The Hartree–Fock weight in 2-aminothiophene, from energy moments

2-Aminothiophene, C₄H₅NS, is the planar ring S–C(NH₂)–CH–CH–CH, numbered 1 to 5 in that order, with N6 on C2. The ring atoms lie on a circle in the yz plane, with z pointing from its centre to S1 and numbers increasing from +z towards +y, and outside bonds are radial (120° angles within substituents). It has S1–C2 = 1.73, C2–C3 = 1.40, C3–C4 = 1.42, C4–C5 = 1.38, C5–S1 = 1.73, C2–N6 = 1.37, N–H = 1.01 and C–H = 1.09 Å. Ĥ is the Coulomb Hamiltonian of 8 π electrons (44 more are frozen) in 6 orbitals: π₁² π₂² π₃² π₄² of Hartree–Fock (RHF) in cc-pVDZ, and the 2 virtual π combinations closest to the STO-3G space. Its rounded integrals define a finite-basis problem, not the continuum one. Energies are in mEh, with totals counted from E(RHF) = −606.334 Eh. The Fock levels are π₁ −545 (30% each on C2 and N6), π₂ −452 (44% on N6), π₃ −335 (52% on S1), π₄ −272 (33% on C5), π₅ 245 (35% on C2) and π₆ 373 (36% on C4). Percentages are uncertified weights of orbitals on atoms and, below, of vectors in excitations i → a of the RHF determinant (only the largest are listed).

ψ is the lowest of 105 ¹A′ states (in Cs), with energy E₀. Bound w = |⟨Φ|ψ⟩|², for the RHF determinant Φ, from its Lanczos coefficients a_k (diagonal) and b_k, which encode its energy moments, and a sharp floor under the second level. Bounds are rounded outwards. Widths are taken from the printed bounds; other table entries, intermediate steps and diagnostics use unrounded values.

As exceptions, (V/D)², the share of the variance and the share of the slack come from the printed numbers.

The second ¹A′ level (46% π₃ → π₅), rounded down, is β = 257. A verified Cholesky factorization of Ĥ − β plus a rank-one term proves that only ψ lies below it (this step needs the whole matrix, and is not timed below). So w is Φ's whole weight below 257. These are the heaviest excitations in ψ, each with the norm V and mean energy D of its part of ĤΦ, and the first-order weight (V/D)² (all uncertified):
excitation | coupling V | energy D | (V/D)² | weight in ψ
π₄² → π₅² | 70 | 591 | 0.014 | 0.015
π₃ π₄ → π₅ π₆ | 66 | 812 | 0.0066 | 0.0091
π₁ π₄ → π₅ π₆ | 51 | 1108 | 0.0021 | 0.0054
π₂ π₄ → π₅ π₆ | 48 | 1057 | 0.0021 | 0.0041
π₄² → π₆² | 62 | 873 | 0.0050 | 0.0034

Their V² make up 52% of the variance, b₁² = 185.55². With a₁ = 0, Cantelli's inequality gives w ≥ 257²/(257² + 185.55²) ≈ 0.657. Next, a₂ = 857.67, so the Ritz values are 428.835 ∓ √(428.835² + 185.55²) = −38.42 and 896.09. As E₀ is below the first, averaging (Ĥ − 896.09)² in Φ gives w ≤ (185.55² + 896.09²)/934.51² ≈ 0.959 (Gauss). For the other side, the pivots of the Lanczos matrix minus β start from d₁ = −257, with d₂ = 857.67 − 257 + 185.55²/257 = 734.6. Closing the chain with a* = β + b₂²/d₂ = 257 + 324.07²/734.6 = 400.0 makes β an eigenvalue, with the levels −51, 257 and 1051.6 (Gauss–Radau) and the lowest eigenvector (1, −0.2746, 0.1974). No spectrum with these moments has less weight below β (Chebyshev–Markov–Stieltjes), so w ≥ 1/(1 + 0.2746² + 0.1974²) ≈ 0.897.

Repeating this for 8 steps (0.3 ms to find a_k and b_k), the lowest levels also enclose E₀ (Lehmann, Ritz). The last column uses the uncertified w = 0.94288:
k | a_k | b_k | d_k | a* | E₀ ≥ | E₀ ≤ | w ≥ | w ≤ | width/(1 − w)
1 | 0 | 186 | −257 | 123 | −134.0 | 0 | 0.657 | 1 | 6.0
2 | 858 | 324 | 735 | 400 | −51.0 | −38.4 | 0.897 | 0.959 | 1.1
3 | 1246 | 538 | 846 | 599 | −44.4 | −42.0 | 0.933 | 0.949 | 0.28
4 | 1497 | 650 | 897 | 728 | −43.28 | −42.76 | 0.9407 | 0.9450 | 0.075
5 | 1425 | 600 | 697 | 774 | −43.09 | −42.96 | 0.9423 | 0.9437 | 0.025
6 | 1543 | 847 | 769 | 1190 | −43.054 | −43.012 | 0.94268 | 0.94319 | 0.0089
7 | 1954 | 720 | 764 | 935 | −43.043 | −43.031 | 0.94281 | 0.94298 | 0.0030
8 | 1574 | 593 | 639 | 808 | −43.0400 | −43.0371 | 0.942859 | 0.942904 | 0.00079

At k = 3, 62% of the slack is in the lower bound, whose spectrum puts 0.027 at 257. The true second level has 0.00034, and the heaviest excited levels have 0.016 at 540 (34% π₄² → π₅²), 0.0047 at 712 (26% π₂ π₃ → π₅²) and 0.0053 at 733 (20% π₃ π₄ → π₅ π₆), uncertified. Lowering β to 107 or 17 would leave w ≥ 0.902 or 0.750. Knowing E₀ = −43.04 would give Eckart's w ≥ 257/300.04 ≈ 0.856, and Gordon's w ≤ 1/(1 + (43.04/185.55)²) ≈ 0.949, and then [0.9351, 0.9443] at k = 2, [0.9415, 0.9434] at k = 3 and [0.94260, 0.94300] at k = 4.